Quantum free energy of an ion in a soft cubic cage at T = 1/2

With ħ and Boltzmann's constant 1, H = (p_x² + p_y² + p_z²)/2 + V on the whole of space, and V = −x² − y² − z² + (x² + y² + z²)² + x⁴ + y⁴ + z⁴. Bound F = −T ln Z, where Z = tr e^(−H/T).

Bounds are rounded outwards (lower ones down, upper ones up), and the gaps between them come from the printed numbers, unless stated otherwise.

Expanded, V = 2x⁴ + 2x²y² + 2x²z² + 2y⁴ + 2y²z² + 2z⁴ − x² − y² − z².

Take a Gaussian state centred at 0 with covariances [2/9, 0, 0; 0, 2/9, 0; 0, 0, 2/9] in position and [6/5, 0, 0; 0, 6/5, 0; 0, 0, 6/5] in momentum. By Wick, ⟨x⁴⟩ = 4/27, ⟨x²y²⟩ = 4/81, ⟨x²z²⟩ = 4/81, ⟨y⁴⟩ = 4/27, ⟨y²z²⟩ = 4/81, ⟨z⁴⟩ = 4/27, ⟨x²⟩ = 2/9, ⟨y²⟩ = 2/9 and ⟨z²⟩ = 2/9, so ⟨H⟩ = 9/5 + 8/27 + 8/81 + 8/81 + 8/27 + 8/81 + 8/27 − 2/9 − 2/9 − 2/9 = 313/135. The covariances' product has eigenvalues (n + ½)² = 4/15, 4/15, 4/15, and those Bose occupations give the entropy S = Σ[(n + 1)ln(n + 1) − n ln n] ≈ 0.2518. Any state has ⟨H⟩ − TS ≥ F (Gibbs–Bogoliubov), so F ≤ 2.1927.

Oscillator states |n,m,l⟩ of frequencies 7/3, 7/3 and 7/3 have ⟨H⟩ = (27/49)n² + (18/49)nm + (18/49)nl + (27/49)m² + (18/49)ml + (27/49)l² + (487/294)n + (487/294)m + (487/294)l + 433/196, whose lowest values are 2.209, 4.417, 4.417, 4.417, 6.991, 6.991, 6.991. By Peierls's inequality their Boltzmann factors sum to at most Z, so all those with n, m, l ≤ 9 together give F ≤ 2.1913.

From below, V = (13/9)x² + (13/9)y² + (13/9)z² − 91/81 + P with P = (x² + y² + z² − 8/9)² + (x² − 1/3)² + (y² − 1/3)² + (z² − 1/3)² ≥ 0. Dropping P lowers every level, and leaves a harmonic well with floor −91/81 and ω² = 26/9, 26/9, 26/9. The floor plus Σ T ln(2 sinh(ω/2T)), about −1.123457 + 0.832854 + 0.832854 + 0.832854, gives F ≥ 1.3751.

Another split, picked for its gap in a larger basis, is V = 7x² + 7y² + 7z² − 12 + P with P = (x² + y² + z² − 3)² + (x² − 1)² + (y² − 1)² + (z² − 1)². Now keep P, and let Π project on the harmonic well's states of few quanta. The levels of ΠHΠ bound F from above. Replacing P by the smaller PΠ(ΠPΠ)⁻¹ΠP (Bazley–Fox) bounds it from below, and changes only finitely many harmonic levels, so the rest sum exactly. Gaps are relative to the estimated mean energy above V's minimum, Δ ≈ 2.42.
quanta | states | F ≥ | F ≤ | gap/Δ | time
1 | 4 | −0.146 | 2.815 | 122% | <0.01 s
2 | 10 | 1.928 | 2.170 | 10% | 0.01 s
3 | 20 | 2.101 | 2.154 | 2.2% | 0.02 s
4 | 35 | 2.1212 | 2.1260 | 0.20% | 0.03 s
6 | 84 | 2.12247 | 2.12308 | 0.025% | 0.07 s
8 | 165 | 2.122605 | 2.122654 | 0.0020% | 0.2 s
11 | 364 | 2.1226168 | 2.1226192 | 9.9×10⁻⁵% | 1 s
14 | 680 | 2.1226171 | 2.1226173 | 8.3×10⁻⁶% | 4 s
With 20 states the first levels lie in [2.12, 2.18], [4.26, 4.30], [4.26, 4.30], [4.26, 4.30], [5.92, 7.33], [5.92, 7.33], [5.92, 7.33]. With the first split, 84 states would leave an unrounded gap of 0.68% of Δ. That split's harmonic bound beats the first row's lower bound.

These are the bounds on F over a range of temperatures, with each simple method's parameters chosen anew.
T | harmonic: F ≥ | 680 states | Gaussian: F ≤ | Peierls: F ≤
1 | 0.882 | [1.795, 1.796] | 1.908 | 1.894
1/2 | 1.375 | [2.122, 2.123] | 2.193 | 2.192
1/4 | 1.429 | [2.143, 2.144] | 2.207 | 2.206
1/8 | 1.429 | [2.143, 2.144] | 2.207 | 2.207